Two atoms in a one-dimensional trap with a point barrier

Atoms A and B of masses 2 and 3 move on a continuous line, each in a harmonic trap with ħ = ω = 1, at whose centre sits a fixed point barrier C. Pairs repel by gδ(x − x′), with g(AB) = 10, g(AC) = 0.5 and g(BC) = 5. E is the lowest level of odd parity.

Bounds are rounded outwards (lower ones down, upper ones up). Gaps come from the printed numbers.

In mass-scaled coordinates this is a plane oscillator, where a pair of reduced mass μ makes a δ line of strength γ = g√μ: 10√(6/5) = 10.954 for AB, 0.5√2 = 0.70711 for AC and 5√3 = 8.6603 for BC. Each ordering fills a wedge of angle φ, with cos²φ = (6/5) × 2/2² = 3/5 (39.232°) for BAC, cos²φ = (6/5) × 3/3² = 2/5 (50.768°) for ABC and φ = 90° for ACB. Free levels are 2, 2, 4, 4, 4, 4, 6, 6, …, and hard cores on all three pairs give 1 + 180°/90.000° in ACB, so 2 ≤ E ≤ 3.

In the free states with (1, 0) and (0, 1) quanta along and across AB, √π V = 10.954 × [[1, 0], [0, 0]] + 0.70711 × [[3/5, 0.4899], [0.4899, 2/5]] + 8.6603 × [[2/5, −0.4899], [−0.4899, 3/5]] ≈ [[14.842, −3.896], [−3.896, 5.479]], with eigenvalues 4.070 and 16.251, so first order estimates 2 + 4.070/√π = 4.296, beyond even the hard-core value.

Weinstein weakens each line by letting it act on only n Hermite modes. With G their free resolvent, each negative eigenvalue of 1/γ + G(ε) is a level lifted above ε. Take ε = 2.55 and the mode x exp(−x²/2), which leaves 1.05 for the motion across. On one line G = Γ(−0.275)/2Γ(0.225) = −0.56531. Between lines whose directions differ by θ, √π G = Σⱼ C(2j, j) 4⁻ʲ cos²ʲ⁻¹θ (cos²θ − 2j sin²θ)/(2j + 2 − ε):
AB and AC, θ = 39.232°: √(3/5) × [−1/0.55 − (1/10)/1.45 − (9/40)/3.45 − (81/400)/5.45 − (2457/16000)/7.45 + …], so the whole series gives G = −0.89000
AB and BC, θ = 50.768°: √(2/5) × [−1/0.55 − (2/5)/1.45 − (3/10)/3.45 − (4/25)/5.45 − (77/1000)/7.45 + …], so G = −0.79451
AC and BC, θ = 180° − 90.000°: G = 0 at a right angle.
On AB, AC and BC, 1/γ + G = [[0.09129 − 0.56531, −0.89000, −0.79451], [−0.89000, 1.41421 − 0.56531, 0], [−0.79451, 0, 0.11547 − 0.56531]], with eigenvalues −1.45, −0.00074 and 1.38. Of two free levels under 2.55, none can stay, so E ≥ 2.55. At 2.6, [[−0.380, −0.826, −0.745], [−0.826, 0.943, 0], [−0.745, 0, −0.356]] lifts one of two, too few.

Rayleigh–Ritz with polynomials in each wedge's polar coordinates gives upper bounds. Gaps are relative to the shift from 2, about 0.559.
n | trial functions | lower | upper | gap | time
1 | 6 | 2.55 | 2.68 | 23% | 0.11 s
2 | 18 | 2.5568 | 2.5634 | 1.2% | 0.14 s
4 | 60 | 2.55844 | 2.55915 | 0.13% | 0.16 s
8 | 126 | 2.55888 | 2.55906 | 0.032% | 0.26 s
16 | 270 | 2.559002 | 2.559046 | 0.0079% | 0.55 s
32 | 432 | 2.559034 | 2.559045 | 0.0020% | 1.0 s
So 2.559034 ≤ E ≤ 2.559045. Eight modes give 2.306 without AB (whose trial ⟨V⟩ is 0.011), 2.328 without AC (whose trial ⟨V⟩ is 0.156) and 2.100 without BC (whose trial ⟨V⟩ is 0.041).

The same methods enclose the other low levels of this symmetry.
level | free | bounds (lower at n = 8) | all cores hard
second | 2 | [3.939953, 3.940022] | 1 + 180°/50.768° ≈ 4.546 in ABC
third | 4 | [4.360136, 4.360159] | 3 + 180°/90.000° ≈ 5.000 in ACB
fourth | 4 | [4.52773, 4.52819] | 1 + 360°/90.000° ≈ 5.000 in ACB
fifth | 4 | [5.093821, 5.093822] | 1 + 180°/39.232° ≈ 5.588 in BAC
sixth | 4 | [5.88227, 5.88262] | 3 + 180°/50.768° ≈ 6.546 in ABC

Scaling all couplings:
g(AB), g(AC), g(BC) | lower at n = 16 | upper
1, 0.05, 0.5 | 2.1643237 | 2.1643246
5, 0.25, 2.5 | 2.419743 | 2.419764
20, 1, 10 | 2.701205 | 2.701261
100, 5, 50 | 2.919731 | 2.919752